Weighted clusters for the spin-1/2 XXZ model on an eight-coordinated cubic net, J = (1, 1), Δ = 0.5

Spins 1/2 sit on an infinite eight-coordinated cubic net. Its 3D cell has six sites (A1 to A6), and A4(0,−1,0) is A4 shifted by (0,−1,0) cells. Each cell's 24 bonds form two symmetry classes:
class 1, J₁ = 1: A1–A2, A1–A3, A1–A4(0,−1,0), A1–A5(−1,−1,0), A2–A3, A2–A4(0,−1,−1), A2–A6(0,−1,−1), A3–A5(0,−1,0), A3–A6(1,0,0), A4–A5(−1,0,0), A4–A6, A5–A6(1,1,0) (making a connected net)
class 2, J₂ = 1: A1–A2(−1,−1,0), A1–A3(−1,0,−1), A1–A4(−1,−1,−1), A1–A5, A2–A3(0,−1,−1), A2–A4, A2–A6(1,0,−1), A3–A5(0,0,1), A3–A6(0,0,−1), A4–A5(−1,−1,−1), A4–A6(−1,0,−1), A5–A6 (making a connected net)
H = Σ J (SˣᵢSˣⱼ + SʸᵢSʸⱼ + Δ SᶻᵢSᶻⱼ) counts each bond once, with Δ = 0.5 and ħ = 1. Bound the ground-state energy per site, e.

Bounds are rounded outwards (lower ones down, upper ones up). Unless stated otherwise, gaps and percentages come from the printed numbers.

Let t₁, t₂ be the means of ⟨SˣSˣ + SʸSʸ⟩ over each class and z₁, z₂ those of ⟨SᶻSᶻ⟩ over each class. Then e = 2t₁ + 2t₂ + z₁ + z₂. One bond splits by its total Sᶻ, with levels −0.625, 0.375, 0.125. Term by term, e ≥ −4 × 0.625 = −2.5000.

Any state bounds e from above. These repeat a unit along the given cell vectors, perhaps with commuting or disjoint gates on top, so that interval arithmetic can evaluate them on the infinite lattice.
optimized unit | repeated by | e ≤
18 unentangled spins | (1,1,−1) (1,0,1) (0,1,1) | −0.6076
18 spins with 72 commuting gates exp(−iθSᶻSᶻ), one a bond, in local axes | (1,1,−1) (1,0,1) (0,1,1) | −0.6853
one 15-site and one 3-site cluster | (1,1,−1) (1,0,1) (0,1,1) | −0.6391
one 15-site and one 3-site cluster joined by three 4-site and two 3-site gates | (1,1,−1) (1,0,1) (0,1,1) | −0.6554

For Anderson's cluster bound, spread one cell's total couplings, 12 for t₁, 12 for t₂, 6 for z₁ and 6 for z₂, over the matching terms in a cluster, to make an operator W. Averaged over its symmetry copies, ⟨W⟩ = 6e in the ground state, so e ≥ λ/6 for its lowest eigenvalue λ. The weights can be tuned, and other terms added with weights that cancel over equivalent places, since neither changes that average. These are six of 50 clusters tried with tuned weights, each the best trade-off of bound and simplicity in its size range, except V, picked as a weaker contrast:
I, a class-1 bond with three of its 13 neighbours: A1, A2, A3, A6(0,−1,−1), A2(−1,−1,0)
II, A1 with six of its eight neighbours: A1, A2, A5(−1,−1,0), A3, A4(0,−1,0), A5, A2(−1,−1,0)
III, a square with four of its 22 neighbours and one further site: A1, A2, A1(1,1,0), A5, A3, A4(1,0,0), A6(0,0,−1), A4(0,0,−1), A3(−1,0,−1)
IV, a square with six of its 22 neighbours and two further sites: A1, A2, A1(1,1,0), A5, A3, A4(1,0,0), A4, A3(0,0,−1), A6, A6(1,0,−1), A2(0,1,1), A5(0,−1,−1)
V, a class-1 triangle with six of its 18 neighbours and three further sites: A1, A2, A3, A4, A5, A6(0,0,−1), A1(1,1,0), A2(0,1,1), A3(−1,0,−1), A6, A4(1,0,0), A5(−1,−1,−1)
VI, a square with eight of its 22 neighbours and two further sites: A1, A2, A1(1,1,0), A5, A3, A4(1,0,0), A4, A3(0,0,−1), A6, A6(1,0,−1), A6(1,1,0), A6(0,−1,−1), A2(0,1,1), A5(0,−1,−1)

The table has certified lower bounds on e, with the number of free weights in brackets. The gap is from a row's best bound to the best trial state's energy, relative to that energy's magnitude, 0.6853.
cluster | sites | bonds by class | equal weights | tuned weights | added pair terms | added four-site terms | gap | seconds
I | 5 | 4+2 | −1.2895 | −1.1882 (8) | none free | −1.1811 (11) | 72% | 0.1
II | 7 | 6+2 | −1.2598 | −1.0533 (4) | none free | none free | 54% | 0.3
III | 9 | 8+6 | −1.0449 | −0.9962 (10) | −0.9725 (20) | not run | 42% | 0.6
IV | 12 | 12+8 | −1.0199 | −0.9191 (16) | −0.8899 (34) | not run | 30% | 4
V | 12 | 12+9 | −1.0234 | −0.9549 (10) | −0.9513 (18) | not run | 39% | 2
VI | 14 | 14+10 | −0.9704 | −0.9067 (20) | −0.8648 (50) | not run | 26% | 21
On VI, tuned weights close 22% of the gap from −0.9704 and added pair terms 15%.

Number the sites of V from 1 to 12. Each row's terms share its weight evenly.
for | terms | equal weight | mean in a ground state of that W | tuned weight
t₁ | 1–2, 1–3, 2–3 | 3 | −0.088 | 3.7
t₁ | 4–8, 5–7, 6–9 | 3 | −0.079 | 3.1
t₁ | 4–10, 5–11, 6–12 | 3 | −0.117 | 3
t₁ | 7–11, 8–10, 9–12 | 3 | −0.109 | 2.2
t₂ | 1–5, 2–4, 3–6 | 4 | −0.145 | 5.8
t₂ | 1–9, 2–7, 3–8 | 4 | −0.419 | 2.7
t₂ | 4–12, 5–10, 6–11 | 4 | −0.406 | 3.5
z₁ | 1–2, 1–3, 2–3 | 1.5 | −0.031 | 1.9
z₁ | 4–8, 5–7, 6–9 | 1.5 | −0.026 | 1.8
z₁ | 4–10, 5–11, 6–12 | 1.5 | −0.046 | 1.4
z₁ | 7–11, 8–10, 9–12 | 1.5 | −0.041 | 0.9
z₂ | 1–5, 2–4, 3–6 | 2 | −0.052 | 3.4
z₂ | 1–9, 2–7, 3–8 | 2 | −0.193 | 1
z₂ | 4–12, 5–10, 6–11 | 2 | −0.186 | 1.6
Equal weights let t₂ be −0.419 on 1–9 but −0.145 on the equivalent 1–5. Tuning gives these two terms the weights 0.90 and 1.9, and both means become −0.301 in a mixture of the tuned W's lowest states. For total Sᶻ = 0, 1, 2, 3, 4, W's lowest levels are −5.7310, −5.6509, −5.2522, −4.6074, −2.3969, and no other sector goes below the least of them. With these rounded weights, interval Cholesky factorization proves W ≥ −5.7311, so e ≥ −0.9552. The table's −0.9549 comes from a separate certificate, with the weights tuned to seven decimals.

That optimum still tells apart operators that the lattice makes equivalent. Added terms equalize the sets (a), (b) and (c) in turn, each the best of up to four tried, using five of the eight further free weights.
set | added terms | mean just before its turn | weight
(a) | SˣSˣ + SʸSʸ on 1–4, 2–6, 3–5 | 0.004 | 0.18
(a) | SˣSˣ + SʸSʸ on 1–12, 2–11, 3–10 | −0.013 | −0.77
(a) | SˣSˣ + SʸSʸ on 4–5, 4–6, 5–6 | 0.006 | 0.59
(b) | SˣSˣ + SʸSʸ on 1–8, 2–9, 3–7 | 0.013 | 0.75
(b) | SˣSˣ + SʸSʸ on 1–11, 2–10, 3–12 | −0.004 | −0.75
(c) | Sᶻ₁Sᶻ₄, Sᶻ₂Sᶻ₆, Sᶻ₃Sᶻ₅ | 0.001 | 0.42
(c) | Sᶻ₁Sᶻ₁₂, Sᶻ₂Sᶻ₁₁, Sᶻ₃Sᶻ₁₀ | −0.009 | −1.17
(c) | Sᶻ₄Sᶻ₅, Sᶻ₄Sᶻ₆, Sᶻ₅Sᶻ₆ | 0.001 | 0.75
The 14 earlier weights are now 4.49, 3.16, 2.53, 1.82, 4.83, 3.22, 3.95, 1.66, 1.9, 1.88, 0.56, 4.83, 0.02, 1.15. With this rounding, W ≥ −5.7093, so e ≥ −0.9516, a gain of 0.0036. With unrounded weights, the three steps bring 43.8%, 28.7% and 27.5% of the gain. The table's −0.9513 comes from a separate certificate, with all 18 free weights tuned to seven decimals.

The best lower bound is the table's entry for VI with added pair terms, whose certificate isn't printed. So −0.8648 ≤ e ≤ −0.6853, which is 0.0777 to 0.2572 below the unentangled state's −0.6076.
uncertified mean | optimum of cluster VI | best trial state | difference × coefficient in e
t₁ | −0.1214 | −0.1049 | 0.0330
t₂ | −0.2462 | −0.2097 | 0.0730
z₁ | −0.0452 | −0.0209 | 0.0243
z₂ | −0.0844 | −0.0354 | 0.0490
The last column adds up to 0.1793, which differs from cluster VI's gap of 0.1795 owing to rounding.

Retuning cluster IV, without added terms, at other values of Δ gives these bounds, beside its uncertified means:
Δ | e ≥ | t₁ | t₂ | z₁ | z₂
−0.1 | −0.7812 | −0.12 | −0.28 | −0.02 | −0.07
0.1 | −0.8224 | −0.12 | −0.28 | −0.03 | −0.08
0.3 | −0.8681 | −0.12 | −0.27 | −0.04 | −0.08
0.7 | −0.9775 | −0.12 | −0.26 | −0.05 | −0.10
0.9 | −1.0429 | −0.12 | −0.25 | −0.06 | −0.11
1.3 | −1.1916 | −0.11 | −0.22 | −0.06 | −0.13
Used as a trial state at another Δ, the original ground state has energy e + (2z₁ + 2z₂)(Δ − 0.5), which can't be below that row's bound. Since e ≤ −0.6853, Δ = 1.3 gives 2z₁ + 2z₂ ≥ (−1.1916 + 0.6853)/0.8 ≥ −0.633 and Δ = −0.1 gives 2z₁ + 2z₂ ≤ (−0.7812 + 0.6853)/(−0.6) ≤ 0.160.